At which order in the interaction does each density-matrix bound fail? Trifluoroethylene (C₂HF₃), (6e, 5o)

The model geometry is planar Cs, with these bond lengths in Å: C1–F1 1.33; C1–C2 1.32; C2–F2 1.32; C2–F3 1.32; C1–H 1.08. Angles: F1–C1–C2 122°, F2–C2–C1 127°, F3–C2–C1 122°, H–C1–C2 123°. Dihedral: F1–C1–C2–F2 0°. H is the Coulomb Hamiltonian of 6 electrons in the 5 active orbitals of a ¹A′ CASSCF/cc-pVDZ solution, with 17 inner orbitals (15 a′, 2 a″) kept full. The orbitals listed are the canonical Hartree–Fock orbitals of this H. This finite model is defined by its integrals in double precision, and its lower bounds say nothing about the continuum.

Orbitals (Cs labels; main atomic weights):
1 (a′): σ(C2–F2); F2 2p 70%, C2 2p 20%
2 (a″): F2 2pπ
3 (a″): mixed π; C1 2p 51%, C2 2p 38%
4 (a″): π*(C1–C2); C2 2p 48%, C1 2p 44%
5 (a′): σ*(C2–F2); C2 2p 36%, F2 2p 22%, C2 2s 21%, non-valence 11%

The determinant Φ with occupations |22200⟩ lies at −374.5930 hartree. E is H's lowest singlet eigenvalue, in millihartree (mEh) from there, and −E will be called the correlation energy. Now let F be Φ's Fock operator and H(λ) = F + λ(H − F), with integrals again in double precision. E(λ) is its lowest singlet eigenvalue minus ⟨Φ|H(λ)|Φ⟩. How do the lower bounds on E(λ)/λ² depend on λ?

Energy bounds are rounded outwards (lower ones down, upper ones up). The gaps and percentages that follow come from the printed numbers, and are rounded up where marked ≤.

⟨H⟩ is linear in the one- and two-electron density matrices (the moments), so its minimum under conditions that every state obeys is a lower bound, here certified in interval arithmetic. The minimizing moments are called the optimum. With annihilators a, occupations n = a†a and their total N, ⟨B†B⟩ ≥ 0 for any linear combination B of monomials aa (D), a†a† (Q) or a†a (G). For aaa (T1) or a†aa (T2), the three-electron terms cancel in ⟨B†B + BB†⟩ ≥ 0. The moments are spin-invariant, and obey the sum rules ⟨X(N − 6)⟩ = ⟨XS_z⟩ = 0 for X = 1 or a†a.

The orbital energies are −945, −736, −410, 248, 708 mEh. As λ → 0, E/λ² tends to the MP2 energy. In it, moving electrons i,j → a,b gives −c(x² + y² − xy)/Δ, with the repulsion integrals x = (i,a|j,b) and y = (i,b|j,a), the rise Δ in orbital energies, and c = 1, 2 or 4 orderings of the indices. The largest terms are:
1,1 → 5,5: (1,5|1,5) = 229, so −229²/3306 = −15.9
3,3 → 4,4: (3,4|3,4) = 136, so −136²/1316 = −14.1
1,2 → 4,5: (1,4|2,5) = −12 and (1,5|2,4) = −73, so −4×(12² + 73² − 12×73)/2637 = −7.0
2,2 → 4,4: (2,4|2,4) = 39, so −39²/1968 = −0.8
2,3 → 4,4: (2,4|3,4) = 24, so −2×24²/1642 = −0.7
From unrounded integrals, all terms add up to −39.21 (uncertified).

Bounds on E/λ², from above by the numerically exact full-CI state Ψ, with each gap as a share of that correlation energy. Pauli caps each spin orbital at one electron, and – was not solved.
λ | weight of Φ | upper | D+Pauli | DQ | DG | DQG | DQG+T1 | DQG+T1+T2
1/32 | 0.99998 | −39.6138 | −28706 (72365%) | −80.9 (104%) | −41.81 (5.5%) | −40.187 (1.4%) | −39.6141 (0.00076%) | –
1/16 | 0.99992 | −40.0264 | −14837 (36968%) | −81.3 (103%) | −42.25 (5.6%) | −40.603 (1.4%) | −40.0273 (0.0022%) | –
1/8 | 0.9997 | −40.8852 | −7877 (19166%) | −82.2 (101%) | −43.17 (5.6%) | −41.471 (1.4%) | −40.8881 (0.0071%) | −40.8853 (≤ 0.00025%)
1/4 | 0.9985 | −42.7474 | −4359 (10097%) | −84.4 (97%) | −45.19 (5.7%) | −43.367 (1.4%) | −42.7593 (0.028%) | −42.7476 (≤ 0.00047%)
1/2 | 0.9926 | −47.1581 | −2587 (5386%) | −90.4 (92%) | −50.17 (6.4%) | −47.921 (1.6%) | −47.2134 (0.12%) | −47.1586 (0.0011%)
1 | 0.949 | −59.9969 | −1799 (2898%) | −112.6 (88%) | −65.48 (9.1%) | −61.445 (2.4%) | −60.291 (0.49%) | −60.0096 (0.021%)
2 | 0.453 | −115.236 | −1316 (1042%) | −298.7 (159%) | −146.8 (27%) | −121.81 (5.7%) | −117.154 (1.7%) | −115.705 (0.41%)
−1/2 | 0.9965 | −34.0048 | −3098 (9010%) | −77.0 (126%) | −35.985 (5.8%) | −34.621 (1.8%) | −34.0575 (0.15%) | −34.0051 (0.00088%)
−1 | 0.988 | −30.6266 | −2040 (6561%) | −76.7 (150%) | −32.84 (7.2%) | −31.533 (3.0%) | −30.838 (0.69%) | −30.6302 (0.012%)
seconds at λ = 1 | – | – | 0.02 | 0.02 | 0.03 | 0.04 | 0.07 | 0.2

If a gap in E goes as λᵖ, then doubling λ multiplies the gap in E/λ² by 2ᵖ⁻².
conditions | λ | p
D+Pauli | 1/32 to 1/16 | 2 + log₂(14796.9736/28666.3862) = 1.0
DQ | 1/32 to 1/16 | 2 + log₂(41.2736/41.2862) = 2.0
DG | 1/32 to 1/16 | 2 + log₂(2.2236/2.1962) = 2.0
DQG | 1/32 to 1/16 | 2 + log₂(0.5766/0.5732) = 2.0
DQG+T1 | 1/8 to 1/4 | 2 + log₂(0.0119/0.0029) = 4.0
To judge by these couplings: D+Pauli fails already at first order; DQ, DG and DQG get the second-order (MP2) term wrong; DQG+T1 has an error that falls much faster than λ²; DQG+T1+T2 is too tight to measure.

An eigenvalue is the least value of a condition's mean square over B with coefficients of norm 1. These are uncertified, like the moments below (– if above −10⁻⁵).
λ | 1/8 | 1/4 | 1/2 | 1 | 2 | −1/2 | −1
G at the DQ optimum | −0.0015 | −0.0066 | −0.030 | −0.15 | −1.0 | −0.020 | −0.074
T1 at the DQG optimum | −0.00001 | −0.00004 | −0.00023 | −0.0021 | −0.056 | −0.00010 | −0.00052
T2 at the DQG optimum | −0.00002 | −0.00008 | −0.00040 | −0.0033 | −0.080 | −0.00018 | −0.00086

At λ = 1/4, the DQ optimum violates G, for example on orbitals 1 [σ(C2–F2)], 2 [F2 2pπ], 4 [π*(C1–C2)] and 5 [σ*(C2–F2)]. Take B₁ = a†₅↓a₁↓, B₂ = a†₁↑a₅↑ and B₃ = a†₂↓a₄↓.
rounded mean of | Ψ | DQ
B₁†B₁ = n₁↓(1−n₅↓) = n₁↓ − n₁↓n₅↓ | 0.9995 | 0.9991
B₂†B₂ = (1−n₁↑)n₅↑ = n₅↑ − n₁↑n₅↑ | 0.0004 | 0.0009
B₃†B₃ = (1−n₂↓)n₄↓ = n₄↓ − n₂↓n₄↓ | 0.0001 | 0.0008
B₁†B₂ = a†₁↓a₅↓a†₁↑a₅↑ = a†₁↑a†₁↓a₅↓a₅↑ | −0.0187 | −0.0331
B₁†B₃ = a†₁↓a₅↓a†₂↓a₄↓ = −a†₁↓a†₂↓a₅↓a₄↓ | 0.0060 | 0.0273
B₂†B₃ = a†₅↑a₁↑a†₂↓a₄↓ = −a†₂↓a†₅↑a₄↓a₁↑ | −0.0001 | 0.0000
For B = B₁ + 12B₂ − 11B₃, the last column gives ⟨B†B⟩ = 0.9991 + 144×0.0009 + 121×0.0008 − 24×0.0331 − 22×0.0273 − 264×0.0000 = −0.1695, against 0.5148 in Ψ.

At λ = 1/4, the DQG optimum violates T1, for example on orbitals 1 [σ(C2–F2)], 3 [mixed π], 4 [π*(C1–C2)] and 5 [σ*(C2–F2)]. Take B₁ = a₄↑a₁↓a₁↑ and B₂ = a₅↑a₃↓a₁↑ (braces are anticommutators).
rounded mean of | Ψ | DQG
{B₁†, B₁} = n₁↑n₁↓n₄↑ + (1−n₁↑)(1−n₁↓)(1−n₄↑) = 1 − n₁↑ − n₁↓ − n₄↑ + n₁↑n₁↓ + n₁↑n₄↑ + n₁↓n₄↑ | 0.001269 | 0.001247
{B₂†, B₂} = n₁↑n₃↓n₅↑ + (1−n₁↑)(1−n₃↓)(1−n₅↑) | 0.000013 | 0.000005
{B₁†, B₂} = [n₁↑ + (1−n₁↑)]a†₁↓a†₄↑a₅↑a₃↓ = a†₁↓a†₄↑a₅↑a₃↓ | 0.000068 | 0.000135
In the last column the cross term's size exceeds the Cauchy–Schwarz limit √(0.001247×0.000005) = 0.000079. For B = B₁ − 7B₂, ⟨B†B + BB†⟩ = 0.001247 + 49×0.000005 − 14×0.000135 = −0.000398, against 0.000954 in Ψ.

At λ = 1/4, the DQG optimum violates T2, for example on orbitals 1 [σ(C2–F2)], 2 [F2 2pπ], 4 [π*(C1–C2)] and 5 [σ*(C2–F2)]. Take B₁ = a†₁↓a₂↑a₁↑ and B₂ = a†₄↓a₅↑a₁↑.
rounded mean of | Ψ | DQG
{B₁†, B₁} = n₁↑(1−n₁↓)n₂↑ + (1−n₁↑)n₁↓(1−n₂↑) = n₁↓ − n₁↑n₁↓ + n₁↑n₂↑ − n₁↓n₂↑ | 0.000076 | 0.000062
{B₂†, B₂} = n₁↑(1−n₄↓)n₅↑ + (1−n₁↑)n₄↓(1−n₅↑) | 0.000012 | 0.000004
{B₁†, B₂} = [n₁↑ + (1−n₁↑)]a†₂↑a†₄↓a₅↑a₁↓ = a†₂↑a†₄↓a₅↑a₁↓ | −0.000025 | −0.000040
In the last column the cross term's size exceeds the Cauchy–Schwarz limit √(0.000062×0.000004) = 0.000016. For B = B₁ + 2B₂, ⟨B†B + BB†⟩ = 0.000062 + 4×0.000004 − 4×0.000040 = −0.000082, against 0.000024 in Ψ.

At λ = 2, the DQ optimum violates G, for example on orbitals 3 [mixed π], 4 [π*(C1–C2)] and 5 [σ*(C2–F2)]. Take B₁ = a†₅↑a₄↓ and B₂ = a†₅↑a₃↓.
rounded mean of | Ψ | DQ
B₁†B₁ = n₄↓(1−n₅↑) = n₄↓ − n₄↓n₅↑ | 0.400 | 0.103
B₂†B₂ = n₃↓(1−n₅↑) = n₃↓ − n₃↓n₅↑ | 0.475 | −0.088
B₁†B₂ = (1 − n₅↑)a†₄↓a₃↓ | 0.007 | 0.454
The last column's −0.088 for B₂ is already impossible, and the cross term makes it worse. For B = B₁ − B₂, ⟨B†B⟩ = 0.103 − 0.088 − 2×0.454 = −0.893, against 0.861 in Ψ.

At λ = −1, the DG optimum violates Q, for example on orbitals 1 [σ(C2–F2)] and 5 [σ*(C2–F2)]. For B = a†₁↑a†₅↑, B†B = (1−n₁↑)(1−n₅↑) = 1 − n₁↑ − n₅↑ + n₁↑n₅↑ has the rounded mean 0.0000 in Ψ, but −0.0004 in that optimum.

The DQ gap is 9.6 times the DG gap with repulsion (λ = 1), and 21 times it with attraction (λ = −1).